A moment hierarchy for spins 3/2 on a triangulated polyhedron with 20 vertices

All 20 sites have spin s = 3/2. H = Σ J Sᵢ·Sⱼ over 54 bonds:
J = 1 on the path 1–2–…–20, 1–3, 1–6, 1–18, 1–19, 2–4, 2–5, 2–6, 3–10, 3–18, 4–9, 4–10, 5–7, 5–8, 5–9, 6–14, 6–19, 7–13, 7–14, 8–12, 8–13, 9–11, 9–12, 10–17, 10–18, 11–16, 11–17, 12–15, 12–16, 13–15, 14–19, 15–19, 15–20, 16–20, 17–20, 18–20
It has 1.1×10¹² states and 12 site symmetries. Enclose its ground-state energy E₀.

Bounds are rounded outwards (lower ones down, upper ones up). Gaps and percentages come from the printed bounds.

Luttinger–Tisza. As a matrix, J + diag(μ) ⪰ 0 for μ = 2.45 on {1,4,8,11,14,20}, 1.93 on {2,3,7,13,16,17}, 2.69 on {5,6,10,12,15,18} and 3.05 on {9,19}. Then H + ½Σ μSᵢ² is a sum of squares, and E₀ ≥ −½Σ μ s(s+1) = −½(6×2.45×3.75 + 6×1.93×3.75 + 6×2.69×3.75 + 2×3.05×3.75) ≥ −90.975. With s² instead, unentangled states have ⟨H⟩ ≥ −54.585.

Or split H into solvable pieces and their symmetry images, and add up the minima. S(A) sums the spins on the sites A:
  0.25 S(1,2,3)² ≥ 0.25×(1/2)×(3/2) = 0.1875; likewise S(2,3,4)², S(7,8,13)², S(7,13,14)², S(11,16,17)² and S(16,17,20)²
  0.25 S(1,2,6)² ≥ 0.25×(1/2)×(3/2) = 0.1875 [12 images]
  0.25 S(1,6,19)² ≥ 0.25×(1/2)×(3/2) = 0.1875 [12 images]
  0.25 S(2,5,6)² ≥ 0.25×(1/2)×(3/2) = 0.1875; likewise S(3,10,18)², S(5,6,7)², S(10,17,18)², S(12,13,15)² and S(12,15,16)²
Pairs in several pieces get their full J: 2×0.5 = 1 on 1–2, 1–6, 1–19, 2–3, 2–5, 5–6, 5–9 (and pairs equivalent by symmetry). Subtract the squares' s(s+1) terms, 27×3.75 = 101.25. So E₀ ≥ 6×0.1875 + 12×0.1875 + 12×0.1875 + 6×0.1875 − 101.25 = −94.5. Luttinger–Tisza's optimum would make 0.25 S(1,6,19)² ≈ 0.12, below its minimum.

Matrix-product states of spin 0 keeping 10, 30, 100 and 300 multiplets (64 s) certify E₀ ≤ −61.420, −64.256, −65.487 and −65.918. From below, minimize ⟨H⟩ over moments that obey ⟨O†O⟩ ≥ 0 for O in a growing span of operators, and two commutator conditions that any ground state meets. Quadratics are Sᵢ·Sⱼ, Sᵢ×Sⱼ and the symmetric traceless tensors SᵢᵃSⱼᵇ (also with i = j). Gaps are relative to the best trial energy, −65.918:
  the identity and the 20 spins, which is Luttinger–Tisza with the best μ (26 moments, <0.1 s): E₀ ≥ −90.834, gap 38%
  + quadratics on the 54 bonds (482 moments, 0.3 s): E₀ ≥ −70.910, gap 7.6%
  + quadratics on 132 pairs within distance 2 (1526 moments, 3 s): E₀ ≥ −69.784, gap 5.9%
  + quadratics on all 190 pairs (1687 moments, 7 s): E₀ ≥ −69.460, gap 5.4%
  + ⟨[H, Sᵢ·Sⱼ×Sₖ]⟩ = 0 (1687 moments, 7 s): E₀ ≥ −69.392, gap 5.3%
  + ⟨[O†, [H, O]]⟩ ≥ 0 (1687 moments, 21 s): E₀ ≥ −69.008, gap 4.7%
So −3.4504 ≤ E₀/20 ≤ −3.2959. Entanglement gains at least −54.585 + 65.918 = 11.333, and the enclosure's width, 3.09, is 27% of that.

The quadratics gain 21.374 in reaching −69.460. That bound falls to −72.578 (15% of the gain lost) without Sᵢ·Sⱼ, falls to −84.298 (69% of the gain lost) without Sᵢ×Sⱼ and barely changes without the tensors.

Uncertified mean ⟨Sᵢ·Sⱼ⟩ in the last relaxation (trial state in brackets), for 66 of the 190 pairs:
  distance 1: −1.45 (−1.90) on 12 pairs like 1–2, −1.19 (−0.65) on 12 pairs like 1–6, −1.55 (−1.61) on 6 pairs like 1–19, −0.78 (0.85) on 3 pairs like 2–3, −1.23 (−1.28) on 12 pairs like 2–5, −1.41 (−1.51) on 3 pairs like 5–6, −1.12 (−1.38) on 6 pairs like 5–9
  distance 2: 0.73 (0.84) on 3 pairs like 1–4
  distance 3: 0.41 (0.66) on 6 pairs like 1–8
  distance 4: 1.26 (1.19) on 3 pairs like 2–16
The pieces' gap of 43% arises as the trial state's unrounded correlations give 0.25 S(1,2,3)² ≈ 1.3 against 0.1875, 0.25 S(1,2,6)² ≈ 0.90 against 0.1875, 0.25 S(1,6,19)² ≈ 0.99 against 0.1875 and 0.25 S(2,5,6)² ≈ 0.78 against 0.1875.

With ⟨H⟩ at most the trial energy, quadratics and commutators certify that in any ground state ⟨Sᵢ·Sⱼ⟩, averaged over the 3 pairs like 2–3, is in [−3.13, 2.18], which leaves its sign open. Likewise S(S+1) ≤ 16.6, so the total spin is at most 3.